Building the Kantorovich potential of four electrons on 11 sites of a face-centred cubic lattice

A finite lattice model has four electrons, at most one per site. With coordinates in units of 1/√2, the sites are A (1,2,0), B (2,0,1), C (1,1,1), D (0,2,1), E (2,2,1), F (1,3,1), G (1,0,2), H (0,1,2), J (2,1,2), K (1,2,2), L (1,1,3). The Coulomb pair energy 120/r is rounded to w = 120, 85, 69, 60, 54 at squared distances r² = 1, 2, 3, 4, 5. The mean occupations are ρ = A 0.3, B 0.4, C 0.2, D 0.2, E 0.4, F 0.5, G 0.6, H 0.2, J 0.3, K 0.7, L 0.2. A plan is a mixture of configurations (lists of occupied sites) with these means, and V is the least mean repulsion of any plan. No quantum state with these occupations has less.

The pair energies are
   B   C   D   E   F   G   H   J   K   L
A 69 120 120 120 120  60  69  69  85  54
B    120  60  85  54 120  69 120  69  69
C        120 120  85 120 120 120 120  85
D             85 120  69 120  69 120  69
E                120  69  69 120 120  69
F                     54  69  69 120  60
G                        120 120  85 120
H                             85 120 120
J                                120 120
K                                    120

Given any potential u on the sites, call a configuration's repulsion minus its sum of u its net energy. If c is the lowest of the 330 net energies, averaging gives V ≥ c + Σ u_i ρ_i. Start from the Hartree potential Σ_{j≠i} w_ij ρ_j, rounded: u = A 324, B 302, C 432, D 362, E 360, F 310, G 302, H 364, J 386, K 344, L 348. The lowest is CDEL, with c = 548 − 432 − 362 − 360 − 348 = −954, so V ≥ −954 + 1356 = 402.

If every lowest configuration has at most k electrons in a set S, but ρ(S) > k, raising u on S by δ gains δ(ρ(S) − k), until a fuller configuration ties. Each step scans many sets for an S with a large gain. It lists the configurations that are lowest, then one that ties with them soonest and its present net energy. A site written twice counts double, and is raised by 2δ.
1. S = GK has ρ = 1.3 but gets none from CDEL. DEGL has 1 there, at 481 − 362 − 360 − 302 − 348 = −891, so δ = 63. Now u = (324, 302, 432, 362, 360, 310, 365, 364, 386, 407, 348), c = −954, V ≥ 483.9.
2. S = BFGHKL has ρ = 2.6 but gets at most 2 from CDEL, DEGL. CFGL has 3 there, at 524 − 432 − 310 − 365 − 348 = −931, so δ = 23. Now u = (324, 325, 432, 362, 360, 333, 388, 387, 386, 430, 371), c = −1000, V ≥ 497.7.
3. S = ABEFJ has ρ = 1.9 but gets 1 from CFGL, DEGL. CFHJ has 2 there, at 548 − 432 − 333 − 387 − 386 = −990, so δ = 10. Now u = (334, 335, 432, 362, 370, 343, 388, 387, 396, 430, 371), c = −1010, V ≥ 506.7.
4. S = AEF has ρ = 1.2 but gets 1 from CFGL, CFHJ, DEGL. EFGH has 2 there, at 501 − 370 − 343 − 388 − 387 = −987, so δ = 23. Now u = (357, 335, 432, 362, 393, 366, 388, 387, 396, 430, 371), c = −1033, V ≥ 511.3.
5. S = BEFJK has ρ = 2.3 but gets at most 2 from CFGL, CFHJ, DEGL, EFGH. BFHJ has 3 there, at 466 − 335 − 366 − 387 − 396 = −1018, so δ = 15. Now u = (357, 350, 432, 362, 408, 381, 388, 387, 411, 445, 371), c = −1063, V ≥ 515.8.
6. S = DEKL has ρ = 1.5 but gets at most 1 from BFHJ, CFHJ, EFGH. AEGK has 2 there, at 539 − 357 − 408 − 388 − 445 = −1059, so δ = 4. Now u = (357, 350, 432, 366, 412, 381, 388, 387, 411, 449, 375), c = −1067, V ≥ 517.8.
7. S = BCJ has ρ = 0.9 but gets none from AEGK, DEGK, EFGH. AGJK has 1 there, at 539 − 357 − 388 − 411 − 449 = −1066, so δ = 1. Now u = (357, 351, 433, 366, 412, 381, 388, 387, 412, 449, 375), c = −1067, V ≥ 518.7.
8. S = EFJKL has ρ = 2.1 but gets 2 from AEGK, AGJK, BCFL, BDEL, BEHK, BFGK, BFHK, CFGK, DEGK, EFGH. BFKL has 3 there, at 492 − 351 − 381 − 449 − 375 = −1064, so δ = 3. Now u = (357, 351, 433, 366, 415, 384, 388, 387, 415, 452, 378), c = −1073, V ≥ 519.
9. S = ABCDEEFFJJK has ρ = 4.2 but gets 4 from AEGK, AGJK, BCFL, BDEL, BEHK, BFGK, BFHK, BFKL, CFGK, DEGK, EFGH, EFGL. BEFH has 5 there, at 466 − 351 − 415 − 384 − 387 = −1071, so δ = 2. Now u = (359, 353, 435, 368, 419, 388, 388, 387, 419, 454, 378), c = −1081, V ≥ 519.4.

The lowest configurations can now be mixed into ρ, and such a plan attains the bound:
probability | configuration | repulsion | sum of u
0.2 | AGJK | 60 + 69 + 85 + 120 + 85 + 120 = 539 | 1620
0.2 | BCFL | 120 + 54 + 69 + 85 + 85 + 60 = 473 | 1554
0.2 | DEGK | 85 + 69 + 120 + 69 + 120 + 85 = 548 | 1629
0.1 | AEGK | 120 + 60 + 85 + 69 + 120 + 85 = 539 | 1620
0.1 | BFHJ | 54 + 69 + 120 + 69 + 69 + 85 = 466 | 1547
0.1 | BFHK | 54 + 69 + 69 + 69 + 120 + 120 = 501 | 1582
0.1 | EFGK | 120 + 69 + 120 + 54 + 120 + 85 = 568 | 1649
Hence V = 0.2·539 + 0.2·473 + 0.2·548 + 0.1·539 + 0.1·466 + 0.1·501 + 0.1·568 = 519.4, which is 158.41 below the mean field, Σ_{i<j} w_ij ρ_i ρ_j = 677.81. Relative to that 158.41, the gap was 74% initially, 14% after step 2, 2.3% after step 5, 0.44% after step 7 and 0.25% after step 8.

An error in the potential leaves the bound valid, at this price:
change | a lowest configuration | change in c | change in Σ u_i ρ_i | loss
u_K + 5 | AEGK | −5 | 3.5 | 1.5
u_K − 5 | BCFL | 0 | −3.5 | 3.5
u_F + 5 | BCFL | −5 | 2.5 | 2.5
u_F − 5 | AEGK | 0 | −2.5 | 2.5
u_E + 5 | AEGK | −5 | 2 | 3
u_E − 5 | AGJK | 0 | −2 | 2
u_J + 5 | AGJK | −5 | 1.5 | 3.5
u_J − 5 | AEGK | 0 | −1.5 | 1.5